Ising model on the rock-salt lattice: how to share the energy among clusters

The infinite rock-salt lattice consists of the integer points (x, y, z), of type A where x + y + z is even and B where it is odd, with metric R² = x² + y² + z². Each site has a spin σ = ±1, and H = Σ J σᵢσⱼ − Σ h σᵢ, counting each pair once, with couplings labelled by symmetry class.

class | R² | example | pairs per site
1 | 1 | (0,0,0) to (1,0,0), A–B | 3
2 | 2 | (0,0,0) to (1,1,0), A–A | 3

Bound the ground-state energy per site, E₀, for (J₁, J₂, h) = (5, 3, 14), (3, 1, 17) and (−5, 3, 1).

With spatial averages M = ⟨σ⟩ and C = ⟨σᵢσⱼ⟩, the energy per site is E = 3J₁C₁ + 3J₂C₂ − (1/2)hM_A − (1/2)hM_B. If a cluster's energy ε averages to E over its symmetry images, then E₀ ≥ min ε. Equal shares divide each coefficient by the number of such terms in the cluster. Optimized shares, from a linear program, move weight between terms that are congruent under the lattice's symmetries. Consistent marginals also allow differences of congruent products that are not in H, which average to zero too. Every bound is checked exactly on all states. The clusters need not be nested, and a site's letter also stands for its value.

sites | cluster | terms in M_A, M_B, C₁, C₂ | states up to symmetry
7 | a (1,0,−1), b (1,−1,0), c (0,0,0), d (1,0,0), e (2,0,0), f (1,1,0), g (1,0,1) | 6, 1, 6, 12 | 20
8 | a (0,0,0), b (1,0,0), c (0,1,0), d (1,1,0), e (0,0,1), f (1,0,1), g (0,1,1), k (1,1,1) | 4, 4, 12, 6 | 35
9 | a (0,0,0), b (1,0,0), c (2,0,0), d (0,1,0), e (1,1,0), f (2,1,0), g (0,2,0), k (1,2,0), l (2,2,0) | 5, 4, 12, 4 | 102
11 | a (0,0,0), b (2,0,0), c (1,1,0), d (0,2,0), e (2,2,0), f (1,0,1), g (0,1,1), k (1,1,1), l (2,1,1), m (1,2,1), o (1,1,2) | 10, 1, 6, 24 | 408
12 | a (1,0,−1), b (0,1,−1), c (1,−1,0), d (0,0,0), e (1,0,0), f (2,0,0), g (−1,1,0), k (0,1,0), l (1,1,0), m (0,2,0), o (1,0,1), p (0,1,1) | 10, 2, 12, 25 | 768

The 8-site cluster can be checked by hand. The table below lists its states up to symmetry, with their sums of the terms in M_A, M_B, C₁, C₂, and their energies.
For (5, 3, 14), equal shares for (M_A, M_B, C₁, C₂) are (−7/4, −7/4, 5/4, 3/2), which gives ε₁ ≥ −11.
For (3, 1, 17), equal shares are (−17/8, −17/8, 3/4, 1/2), which gives ε₂ ≥ −19/2.
For (−5, 3, 1), equal shares are (−1/8, −1/8, −5/4, 3/2), which gives ε₃ ≥ −33/4.

abcdefgk | sums of its terms | 4ε₁ | 8ε₂ | 8ε₃
++++++++ | 4, 4, 12, 6 | 40 | −40 | −56
+++++++− | 4, 2, 6, 6 | 24 | −42 | 6
++++++−+ | 2, 4, 6, 0 | −12 | −66 | −66
++++++−− | 2, 2, 4, 0 | −8 | −44 | −44
+++++−−+ | 0, 4, 0, −2 | −40 | −76 | −28
+++++−−− | 0, 2, 2, −2 | −16 | −30 | −46
++++−++− | 4, 0, 0, 6 | 8 | −44 | 68
++++−+−− | 2, 0, 2, 0 | −4 | −22 | −22
++++−−−− | 0, 0, 4, −2 | 8 | 16 | −64
+++−+−−+ | −2, 4, −6, 0 | −44 | −70 | 58
+++−+−−− | −2, 2, 0, 0 | 0 | 0 | 0
+++−−+++ | 2, 2, 0, 0 | −28 | −68 | −4
+++−−++− | 2, 0, −2, 0 | −24 | −46 | 18
+++−−+−+ | 0, 2, −2, −2 | −36 | −54 | −6
+++−−+−− | 0, 0, 0, −2 | −12 | −8 | −24
+++−−−−+ | −2, 2, −4, 0 | −20 | −24 | 40
+++−−−−− | −2, 0, 2, 0 | 24 | 46 | −18
++−+−++− | 4, −2, −6, 6 | −8 | −46 | 130
++−+−+−− | 2, −2, 0, 0 | 0 | 0 | 0
++−+−−+− | 2, −2, −4, 0 | −20 | −24 | 40
++−+−−−− | 0, −2, 2, −2 | 12 | 38 | −42
++−−−−++ | 0, 0, −4, −2 | −32 | −32 | 16
++−−−−+− | 0, −2, −2, −2 | −8 | 14 | −2
++−−−−−+ | −2, 0, −2, 0 | 4 | 22 | 22
++−−−−−− | −2, −2, 4, 0 | 48 | 92 | −36
+−−+−++− | 4, −4, −12, 6 | −24 | −48 | 192
+−−+−+−− | 2, −4, −6, 0 | −16 | −2 | 62
+−−+−−−− | 0, −4, 0, −2 | 16 | 60 | −20
+−−−−−−+ | −2, −2, 0, 0 | 28 | 68 | 4
+−−−−−−− | −2, −4, 6, 0 | 72 | 138 | −54
−++−+−−+ | −4, 4, −12, 6 | −24 | −48 | 192
−++−+−−− | −4, 2, −6, 6 | 20 | 22 | 134
−++−−−−− | −4, 0, 0, 6 | 64 | 92 | 76
−+−−−−−− | −4, −2, 6, 6 | 108 | 162 | 18
−−−−−−−− | −4, −4, 12, 6 | 152 | 232 | −40

For (5, 3, 14), take σ = −1 only at (0,0,0), (1,1,0), (1,0,1), with periods (2,0,0), (0,2,0), (0,0,2) (8-site cell). Its moments (M_A, M_B, C₁, C₂) are (−1/2, 1, −1/2, 0), so E₀ ≤ −11. The table gives a lowest state of each cluster under equal shares, and its lower bounds. Gaps, in brackets, are relative to the ordering energy (a uniformly random configuration’s energy minus this one’s), 11. An entry “same” repeats the bound to its left.

sites | lowest state | equal | optimized | marginals
7 | +−−+−−+ | −38/3 (15%) | same | same
8 | +++−+−−+ | −11 | same | same
9 | −+−+++−+− | −84/5 (53%) | −16 (45%) | same
11 | ++−++−−+−−− | −103/5 (87%) | −82/7 (6.5%) | −11
12 | ++−−+−−+−−++ | −328/25 (19%) | −11 | same

So E₀ = −11. On 9 sites equal shares pick −+−+++−+−, which, averaged over the cluster's symmetries, gives ⟨e⟩ = 1 but ⟨a⟩ = −1, although these are congruent. On 11 sites optimized shares still allow +++−−−−+−−+ (2/7), ++−+−+−+−+− (2/7), +−−−−+−+−+− (2/7) and −−+−−++−+++ (1/7), which give ⟨acf⟩ = −1/7 but ⟨fgo⟩ = 1.

For (3, 1, 17), take σ = −1 only at (0,0,0), with periods (1,0,1), (1,0,−1), (0,2,0) (4-site cell). Its moments are (0, 1, 0, −1/3), so E₀ ≤ −19/2. Gaps, in brackets, are relative to the ordering energy, 19/2. Consistent marginals gain nothing over optimized shares on these clusters.

sites | lowest state | equal | optimized
7 | +−−+−−+ | −29/3 (1.8%) | same
8 | +++++−−+ | −19/2 | same
9 | ++++−++++ | −68/5 (43%) | −23/2 (21%)
11 | ++−++−−+−−− | −79/5 (66%) | −19/2
12 | +++−+−++−−++ | −276/25 (16%) | −19/2

So E₀ = −19/2.

For (−5, 3, 1), take σ = −1 only at (0,0,0), with periods (2,0,0), (0,2,0), (0,0,2) (8-site cell). Its moments are (1/2, 1, 1/2, 0), so E₀ ≤ −33/4. Gaps, in brackets, are relative to the ordering energy, 33/4. Consistent marginals gain nothing over optimized shares on these clusters.

sites | lowest state | equal | optimized
7 | ++−+−++ | −26/3 (5.1%) | same
8 | ++++++−+ | −33/4 | same
9 | ++++−++++ | −74/5 (79%) | −19/2 (15%)
11 | −−+−−++++++ | −78/5 (89%) | −33/4
12 | +−+++−+++++− | −232/25 (12%) | −33/4

So E₀ = −33/4. On 9 sites equal shares pick ++++−++++, which gives ⟨be⟩ = −1 but ⟨ab⟩ = 1.

The linear programs for the two largest clusters took 0.3 s on 11 sites and 0.4 s on 12 sites.